Density-matrix conditions for a C₈H₈ hydrocarbon with one square in the extended Hubbard model

The molecule is C₈H₈, with the SMILES C=CC1=CC(C=C)=C1. Its eight carbons, numbered in that order, have one π orbital each, and the eight bonds are 1–2–…–7, 3–8 and 5–8. The Hamiltonian is H = −t Σ hᵢⱼ + U Σ nᵢ↑nᵢ↓ + V Σ (nᵢ − 1)(nⱼ − 1), where hᵢⱼ = Σσ (c†ᵢσ cⱼσ + h.c.) hops along a bond. Here t = 1, U = 4 and V = 1 on the bonds, so energies are in units of t.

We bound E₀, the lowest energy of this finite lattice model with eight π electrons and any spin, by minimizing ⟨H⟩ under conditions that every two-electron density matrix obeys. The dual solutions are verified in interval arithmetic.

Bounds are rounded outwards (lower ones down, upper ones up). Gaps, gains and their percentages come from the printed numbers.

The Hückel levels are ±2.288, ±1.414, ±0.874 and 0 (twice), so eight free electrons leave an open shell, with two in the two orbitals at 0. The best determinant found, which breaks spin symmetry with |n↑ − n↓| up to 0.79, gives E₀ ≤ −4.378 and a Lanczos vector of spin 0 over 4900 determinants gives E₀ ≤ −5.089, a correlation energy of 0.711.

Averaged over spin rotations and the four permutations of the atoms that preserve H, the one- and two-electron density matrices have 403 distinct entries, which fix ⟨H⟩ and are tied by ⟨Σnᵢ⟩ = 8 and ⟨c†c(Σnᵢ − 8)⟩ = 0. Condition D asks for ⟨A†A⟩ ≥ 0 for every combination A of products cc, which gives blocks of 36 singlet and 28 triplet pairs. Alone, it lets all 28 electron pairs take the ground state of two electrons with the one-body terms divided by 7, after the products of charges are expanded. That energy is at least −1.1500 for a singlet and −1.1453 for a triplet, so E₀ ≥ 8 + 28×(−1.1500) = −24.2000. This puts 4.77 electrons in one orbital.

Q does the same for c†c†, and G for c†c less a constant, with 64 charge and 64 spin operators. T1 and T2 ask for ⟨A†A + AA†⟩ ≥ 0 with A made of ccc or of c†cc, in which three-electron terms cancel; T2 has 512 spin-½ and 224 spin-3/2 operators. Symmetry splits the blocks further.

conditions | largest block | seconds | E₀ ≥ | gap/correlation energy
DQ | 17 | 0.2 | −8.228 | 441%
DG | 26 | 0.7 | −5.316 | 32%
DQG | 26 | 0.7 | −5.278 | 27%
DQG + T1 | 60 | 2.0 | −5.155 | 9.3%
DQG + T2 terms within a bond | 26 | 0.8 | −5.278 | 27%
DQG + T2 terms on any two atoms | 70 | 1.4 | −5.207 | 17%
DQG + T1 + T2 | 184 | 16 | −5.129 | 5.6%

The optima found violate the missing conditions by these lowest eigenvalues, for A with a unit vector of coefficients over distinct products of spin orbitals.

optimum | Q (singlet, triplet) | G (charge, spin) | T1 (spin ½, 3/2) | T2 (spin ½, 3/2)
D | −2.9, −2.9 | −11, −14 | −3.0, −3.0 | −14, −14
DQ | imposed | −1.8, −0.68 | −0.50, −0.36 | −1.8, −0.92
DG | −0.054, −0.0054 | imposed | −0.067, −0.039 | −0.093, −0.046
DQG | imposed | imposed | −0.047, −0.036 | −0.060, −0.047
DQG + T1 | imposed | imposed | imposed | −0.0097, −0.0082

A most violated T2 operator at the DQG optimum has 2%, 84% and 14% of its weight on one, two and three atoms. Of the 0.149 that T1 and T2 gain together, T1 alone brings 83% and T2 within bonds 0%. Taking one block out of DQG lowers its unrounded bound by 2.941 for G's charge block, 0.235 for G's spin block, 0.037 for D's singlets and 0.037 for Q's singlets, and by under 0.001 for D's triplets or Q's triplets. Some of the uncertified optimal moments compare with the symmetry-averaged trial state's as follows.

moment | DQ | DQG | all five | trial state
⟨n₁↑n₁↓⟩ | 0.043 | 0.088 | 0.092 | 0.093
⟨n₂↑n₂↓⟩ | 0.052 | 0.120 | 0.126 | 0.127
⟨n₃↑n₃↓⟩ | 0.054 | 0.117 | 0.122 | 0.123
⟨n₄↑n₄↓⟩ | 0.045 | 0.083 | 0.086 | 0.088
⟨h₁₂⟩ | 0.597 | 1.355 | 1.392 | 1.417
⟨h₂₃⟩ | 0.349 | 0.863 | 0.821 | 0.792
⟨h₃₄⟩ | 0.403 | 0.829 | 0.825 | 0.827
⟨S₁·S₂⟩ | −0.217 | −0.479 | −0.474 | −0.487
⟨S₂·S₃⟩ | −0.104 | −0.221 | −0.191 | −0.173
⟨S₃·S₄⟩ | −0.119 | −0.272 | −0.307 | −0.316
natural occupation 3 | 1.337 | 1.757 | 1.742 | 1.751
natural occupation 4 | 1.000 | 1.000 | 1.000 | 1.000
natural occupation 5 | 1.000 | 1.000 | 1.000 | 1.000
natural occupation 6 | 0.663 | 0.243 | 0.258 | 0.249

As the electron number N varies, the first three rungs give these lower bounds.

N | best determinant | trial spin | E₀ ≤ | DQ | DG | DQG | last gap/correlation energy
6 | −5.697 | 0 | −6.568 | −8.344 | −6.927 | −6.856 | 33%
7 | −5.266 | 1/2 | −6.097 | −8.693 | −6.577 | −6.527 | 52%
8 | −4.378 | 0 | −5.089 | −8.228 | −5.316 | −5.278 | 27%
9 | −1.266 | 1/2 | −2.097 | −4.693 | −2.886 | −2.527 | 52%
10 | 2.303 | 0 | 1.432 | −0.344 | 0.474 | 1.144 | 33%